Klein–Gordon levels of a spinless particle in the tanh-regularized Coulomb potential, from both sides

In the continuum in three dimensions (ħ = c = 1, unit mass), (E − V)²ψ = (1 − ∇²)ψ with V = −1.5 tanh(r)/r. Bound the lowest positive E for ℓ = 0, ℓ = 1 and ℓ = 2. Errors are relative to the binding energy 1 − E.

Bounds are rounded outwards (lower ones down, upper ones up). Errors come from the printed numbers.

In each sector, and for any φ(r), completing a square gives 1 − ∇² ≥ M = 1 + φ′ + (2ℓ + 2)φ/r − φ². A solution needs (E − V)² ≥ M somewhere, and V ≤ 0, so E ≥ inf L with L = V + √M. From above, a trial energy E < 1 is at or above the level once ⟨(E − V)²⟩ ≥ 1 + ⟨p²⟩ in some state, so any reduced radial function u gives E ≤ ⟨V⟩ + √(1 + ⟨p²⟩ − ⟨V²⟩ + ⟨V⟩²). From a simple start, and with coefficients from convex optimization, each step adds the term that does best and can be rounded and proved in interval arithmetic, with near ties going to the shorter formula. A few of the others, picked by rank, are compared with it, using unrounded and uncertified optima. The tables give L at a few radii, the lower bound's error, and the time to round and prove it. Errors are measured from the middle of a validated node count's interval.

Take ℓ = 0.
1. With φ = 0.9, M = 1.8/r + 0.19 and L ≥ 0.257, tightest at r ≈ 1.2.
2. Adding r/(4 + r²) removes 79% of the error. That gain would be 95% as large with r/√(1 + r²) and 30% with r/(1 + r). With φ = 0.008 + 3.14r/(4 + r²), M = 0.016/r + 0.999936 + 9.42/(4 + r²) − 0.05024r/(4 + r²) − 16.1396r²/(4 + r²)² and L ≥ 0.349, tightest at r ≈ 0.37 and 1.6.
3. Adding e^(−r) removes 81% of the error. That gain would be 99% as large with r/(2 + r) and 22% with r/√(1 + r²). With φ = 0.7 + 1.134r/(4 + r²) − 0.7e^(−r), M = 1.4/r + 0.51 + 3.402/(4 + r²) − 1.5876r/(4 + r²) − 1.4e^(−r)/r + 1.68e^(−r) − 3.553956r²/(4 + r²)² + 1.5876r e^(−r)/(4 + r²) − 0.49e^(−2r) and L ≥ 0.3687, tightest at r ≈ 0.91 and 2.3.
4. Adding r e^(−0.5r) removes 30% of the error. That gain would be 63% as large with r/(0.04 + r²) and 22% with r/(5 + r). With φ = 0.77 + 2r/(4 + r²) − 0.76e^(−r) − 0.3713r e^(−0.5r), φ′ + 2φ/r = 1.54/r + 2(12 + r²)/(4 + r²)² + 0.76(r − 2)e^(−r)/r + 0.18565(r − 6)e^(−0.5r) and L ≥ 0.3701, tightest at r ≈ 0.71 and 2.4.
A node count gives 0.373360 < E < 0.373361.
step | L(0.3) | L(0.76) | L(1.4) | L(2.4) | L(4) | error | time
1 | 1.031 | 0.334 | 0.266 | 0.355 | 0.425 | 19% | 30 ms
2 | 0.351 | 0.355 | 0.351 | 0.377 | 0.530 | 3.9% | 70 ms
3 | 0.4083 | 0.3700 | 0.3711 | 0.3688 | 0.4001 | 0.74% | 0.2 s
4 | 0.3903 | 0.3703 | 0.3746 | 0.3701 | 0.3799 | 0.52% | 0.2 s
u = r e^(−0.78r) has ⟨p²⟩ = 0.6084, ⟨V⟩ ≈ −0.8427 and ⟨V²⟩ ≈ 0.8075, so the root is about 1.2292 and E ≤ 0.387 (2.2%). u = r e^(−0.98√(r² + 1)) has ⟨p²⟩ ≈ 0.642259, ⟨V⟩ ≈ −0.875235 and ⟨V²⟩ ≈ 0.848772, so the root is about 1.248809 and E ≤ 0.37358 (0.035%). The Schrödinger level, near 0.4388 with its rest mass, is too high by about 10%.

Take ℓ = 1.
1. With φ = 0.75, M = 3/r + 0.4375 and L ≥ 0.656, tightest at r ≈ 1.5.
2. Adding r/(4 + r²) removes 64% of the error. That gain would be 99% as large with r e^(−0.5r). With φ = 0.73 + 0.5r/(4 + r²), M = 2.92/r + 0.4671 + 2.5/(4 + r²) − 0.73r/(4 + r²) − 1.25r²/(4 + r²)² and L ≥ 0.683, tightest at r ≈ 2.2 and ∞.
3. Adding r/(100 + r²) removes 91% of the error. That gain would be 99% as large with r/√(1 + r²). With φ = 0.18 + 1.843r/(4 + r²) + 7.43r/(100 + r²), M = 0.72/r + 0.9676 + 9.215/(4 + r²) − 0.66348r/(4 + r²) + 37.15/(100 + r²) − 2.6748r/(100 + r²) − 7.082649r²/(4 + r²)² − 27.38698r²/((100 + r²)(4 + r²)) − 70.0649r²/(100 + r²)² and L ≥ 0.6966, tightest at r ≈ 1.3 and 3.4.
A node count gives 0.697949 < E < 0.697950.
step | L(0.8) | L(1.6) | L(2.7) | L(4.3) | L(7) | error | time
1 | 0.801 | 0.657 | 0.694 | 0.717 | 0.716 | 14% | 30 ms
2 | 0.875 | 0.692 | 0.684 | 0.687 | 0.687 | 4.9% | 0.1 s
3 | 0.7131 | 0.6975 | 0.6970 | 0.6968 | 0.6980 | 0.45% | 0.2 s
u = r² e^(−0.77r) has ⟨p²⟩ = 0.5929, ⟨V⟩ ≈ −0.54156 and ⟨V²⟩ ≈ 0.34689, so the root is about 1.24068 and E ≤ 0.6992 (0.41%). u = r² e^(−0.844√(r² + 1)) has ⟨p²⟩ ≈ 0.613480, ⟨V⟩ ≈ −0.552397 and ⟨V²⟩ ≈ 0.354796, so the root is about 1.250530 and E ≤ 0.69814 (0.063%).

Take ℓ = 2. As V ≥ −1.5/r, N = ½ + √(6.25 − 2.25) ≈ 2.50000 gives E ≥ N/√(N² + 2.25) ≥ 0.8574 (2.3%).
1. With φ = 0.576, M = 3.456/r + 0.668224 and L ≥ 0.817, tightest at r ≈ 1.6 and ∞.
2. Adding r/(4 + r²) removes 99% of the error. That gain would be 99% as large with 1/(2 + r). With φ = 0.498 + 0.561r/(4 + r²), M = 2.988/r + 0.751996 + 3.927/(4 + r²) − 0.558756r/(4 + r²) − 1.436721r²/(4 + r²)² and L ≥ 0.85994, tightest at r ≈ 2.3 and 6.3.
3. Adding r/√(100 + r²) removes 51% of the error. That gain would be 94% as large with r e^(−0.05r). With φ = 0.43 + 0.7612r/(4 + r²) + 0.0728r/√(100 + r²), φ′ + 6φ/r = 2.58/r + 0.7612(28 + 5r²)/(4 + r²)² + 0.1456(350 + 3r²)/(100 + r²)^(3/2) and L ≥ 0.86025, tightest at r ≈ 2.3, 5.4 and 17.
A node count gives 0.8605475 < E < 0.8605476.
step | L(2) | L(3.5) | L(5.5) | L(8.3) | L(10) | error | time
1 | 0.825 | 0.859 | 0.866 | 0.861 | 0.857 | 31% | 30 ms
2 | 0.86045 | 0.86076 | 0.86004 | 0.86025 | 0.86072 | 0.44% | 90 ms
3 | 0.86062 | 0.86056 | 0.86026 | 0.86042 | 0.86043 | 0.21% | 0.2 s
u = r³ e^(−0.59r) has ⟨p²⟩ = 0.3481, ⟨V⟩ ≈ −0.293533 and ⟨V²⟩ ≈ 0.101894, so the root is about 1.154282 and E ≤ 0.86075 (0.15%). u = r^2.82 e^(−0.55r) has ⟨p²⟩ ≈ 0.3426151, ⟨V⟩ ≈ −0.2909467 and ⟨V²⟩ ≈ 0.1011527, so the root is about 1.1515695 and E ≤ 0.860623 (0.054%).

Without the node counts, the best bounds above put the steps from one of these levels to the next between 0.3230 and 0.3281, and between 0.1621 and 0.1641.